Relaxation rate of a birth–death process with inflow

A count n = 0, 1, 2, … rises by one at rate b(n) = 4 (inflow) and falls by one at rate d(n) = n + 2n/(n + 6) (decay + Michaelis–Menten removal). Bound the generator's gap Δ, with no cut-off on n.

Bounds are rounded outwards (lower ones down, upper ones up), and the constant B in Hardy's inequality is rounded up. Percentages come from the printed bounds.

For any observable f, the differences f(n+1) − f(n) decay under a tridiagonal matrix whose row n is −d(n), a(n) = b(n) + d(n+1), −b(n+1). Constants drop out, so its lowest level is Δ. A positive trial vector with successive ratios v(n) gives Chen's Barta-type bound Δ ≥ inf κ(n), κ = a(n) − d(n)/v(n−1) − b(n+1)v(n).
With v = 1, κ = (n² + 13n + 54)/[(n + 6)(n + 7)], and runs 9/7, 17/14, 7/6, 17/15, 61/55, 12/11, …. Its infimum is the limit n → ∞, so Δ ≥ 1.
With v = 51/50, κ = (25n³ + 1548n² + 16649n + 64566)/[1275(n + 6)(n + 7)], and runs 1.21, 1.16, 1.14, 1.13, 1.12, 1.13, 1.13, …. Its least value is at n = 4, so Δ ≥ 1.12.

From π(n+1)/π(n) = b(n)/d(n+1), the equilibrium π runs 0.039, 0.123, 0.197, 0.214, 0.179, 0.121, 0.069, 0.034, 0.015, 0.0059, 0.0021, …, with median 3. Hardy's inequality gives Δ ≥ 1/(4B), where B is the largest product of a tail's probability and the resistance Σ1/(πb) between it and the median. From the unrounded π, the largest on each side are 0.1623 × 3.308 for n ≤ 1 and 0.2482 × 2.566 for n ≥ 5. So Δ ≥ 1/(4 × 0.637) ≥ 0.392.

To force κ ≥ x, take p(n) = b(n+1)v(n) from the pivots p(n) = a(n) − x − b(n)d(n)/p(n−1):
n | b | d | a | p at x = 1.13, rounded down | at 1.14, up
0 | 4 | 0 | 37/7 | 4.155 | 4.146
1 | 4 | 9/7 | 6.5 | 4.132 | 4.12
2 | 4 | 2.5 | 23/3 | 4.116 | 4.1
3 | 4 | 11/3 | 8.8 | 4.106 | 4.083
4 | 4 | 4.8 | 109/11 | 4.103 | 4.067
5 | 4 | 65/11 | 11 | 4.109 | 4.049
6 | 4 | 7 | 157/13 | 4.132 | 4.022
7 | 4 | 105/13 | 92/7 | 4.193 | 3.971
8 | 4 | 64/7 | 14.2 | 4.347 | 3.851
9 | 4 | 10.2 | 15.25 | 4.734 | 3.516
10 | 4 | 11.25 | 277/17 | 5.658 | 2.356
11 | 4 | 209/17 | 52/3 | – | −4.679
As p(10) ≥ (4/3)b(11), continue with v = 4/3. Then κ(11 + j) − 1.13 ≥ (75j³ + 3161j² + 40810j + 151416)/[300(j + 17)(j + 18)] ≥ 0, so Δ ≥ 1.13. The pivot −4.679 shows that a finite block has a level at or below 1.14, so Δ ≤ 1.14.

The same two tests, with x optimized:
pivots kept | tail v | Δ ≥ | Δ ≤ | width over the best upper bound | seconds
2 | 51/50 | 1.123 | 3.55 | 214% | 0.08
5 | 51/50 | 1.1267 | 1.68 | 49% | 0.08
7 | 51/50 | 1.1347 | 1.31 | 15% | 0.1
10 | 51/50 | 1.13583 | 1.153 | 1.5% | 0.1
12 | 51/50 | 1.13601 | 1.1384 | 0.21% | 0.1
15 | 51/50 | 1.13604 | 1.13611 | 0.0062% | 0.1
17 | 51/50 | 1.13605 | 1.13606 | <0.001% | 0.09

So 1.13605 ≤ Δ ≤ 1.13606, a width of under 0.001% of the upper bound. Hardy reaches 35% of that bound, and v = 51/50 reaches 99%. The test function n has ⟨b⟩/Var n ≈ 4.00/3.52, about 1.00 times that bound (uncertified).